Free energy of the spin-½ transverse-field Ising ferromagnet on the medial trellis lattice with two types of bond at T = 3

The infinite medial trellis lattice has sites A to E in each cell (x,y). With a bare letter meaning cell 0, the bonds of type 1 are the translates of A–B, A–B(1,0), B–C, B–C(−1,0), D–E and D–E(−1,0); those of type 2 are the translates of A–D(1,−1), A–E(0,−1), C–D and C–E. Each site has Pauli matrices X, Y, Z, and H is the sum of −XᵢXⱼ over bonds of type 1, −(1/4) XᵢXⱼ over bonds of type 2 and −(1/2) Zᵢ over sites. Bound f = −T ln tr e^(−H/T) per site.

Bounds are rounded outwards (lower ones down, upper ones up). Gaps and their scale Δ come from the printed numbers, and Δ is rounded up.

Cover the lattice with copies of a tile of N sites. The product of their Gibbs states gives Nf ≤ −T ln tr e^(−H_tile/T) + ⟨cut bonds⟩ (Gibbs–Bogoliubov). For a lower bound, put bonds related by H's symmetries in one class, and divide each coupling in the tile by the share of its class that the tiles keep. H is then the mean of that tiling's symmetric images, and as f is concave in H, Nf is at least the scaled tile's free energy.

The tile 1 = A, 2 = B, 3 = C, 4 = D, 5 = E has the trace e^(1.35) + e^(1.32) + e^(1.05) + e^(1.02) + e^(0.70) + … ≈ 40.63, and the cut bonds average zero, so f ≤ −2.2227. Scaling 1–2, 2–3, 3–4, 3–5, 4–5 by 2 makes the trace e^(2.41) + e^(2.41) + e^(1.79) + e^(1.79) + e^(1.18) + … ≈ 66.014, so f ≥ −2.5140.

These are the bounds from the tiles found to keep the most squared coupling, with times that leave out that search.
N | bonds kept | f ≥ | f ≤ | time
5 | 5 of 10 | −2.5140 | −2.2227 | 0.01 s
10 | 13 of 20 | −2.4079 | −2.2742 | 0.6 s

Now order the sites by y, then x, then letter. Give each a shield, a few earlier sites, and let h be its bonds to earlier sites plus its field. By strong subadditivity, f is at least the mean over sites of ⟨h⟩ − T[S(site and shield) − S(shield)]. Each term alone is at least −T ln λmax(R), where R is e^(−h/T) traced over the site.
A has the earlier neighbours D(1,−1), E(0,−1), and R has eigenvalues 2.028 (×2), 2.056 (×2). Its shield then grows by A(−1,0), C(−1,0).
B has the earlier neighbours A, C(−1,0), A(−1,0), and R has eigenvalues 2.141 (×6), 3.119 (×2). Its shield then grows by E(−1,0).
C has the earlier neighbour B, and R = 2.141. Its shield then grows by A, E(−1,0), D(2,−1).
D has the earlier neighbours C, E(−1,0), and R has eigenvalues 2.091 (×2), 2.205 (×2). Its shield then grows by D(−1,0), E(−2,0).
E has the earlier neighbours D, C, and R has eigenvalues 2.091 (×2), 2.205 (×2). Its shield then grows by A, E(−1,0).
So −(3/5) ln(2.056 × 3.119 × 2.141 × 2.205 × 2.205) gives f ≥ −2.53. The Markov entropy decomposition instead minimizes that mean over density matrices that agree wherever their images under H's symmetries overlap, with shields grown to k sites. Its gap to the best tiling's f ≤ −2.2742 is given relative to Δ = 0.263, the most that the best lower bound lets f lie below −T ln 2.
k | unknown averages | f ≥ | gap/Δ | time
1 | 79 | −2.4452 | 65% | 0.3 s
2 | 79 | −2.3899 | 44% | 0.2 s
3 | 238 | −2.3803 | 40% | 0.4 s
4 | 1105 | −2.3419 | 26% | 3 s

These are some uncertified averages in the density matrices that attain those bounds.
average | k = 1 | k = 2 | k = 4
⟨XX⟩ on A, B | 0.573 | 0.498 | 0.373
⟨XX⟩ on D, E | 0.330 | 0.330 | 0.330
⟨XX⟩ on A, D(1,−1) | 0.160 | 0.160 | 0.171
⟨Z⟩ on A | 0.131 | 0.145 | 0.150
⟨Z⟩ on B | 0.129 | 0.132 | 0.140
⟨Z⟩ on D | 0.152 | 0.152 | 0.152
⟨XX⟩ on A, C(−1,0) | 0.983 | 0.674 | 0.181
⟨XX⟩ on A, A(−1,0) | 0.983 | 0.674 | 0.170
⟨XX⟩ on C(−1,0), A(−1,0) | 0.983 | 0.365 | 0.252

With translations as the only lattice symmetry, k = 3 gives −2.3995. For comparison, the high-temperature series −T ln 2 − (3/4)T⁻¹ − (1/40)T⁻² + (37/3840)T⁻³ is no bound. It is set beside the bounds on f here.
T | k = 3 ≥ | tiles ≤ | series
12 | −8.393 | −8.366 | −8.380
6 | −4.309 | −4.256 | −4.285
3 | −2.381 | −2.274 | −2.332
3/2 | −1.619 | −1.414 | −1.548
3/4 | −1.456 | −1.148 | −1.541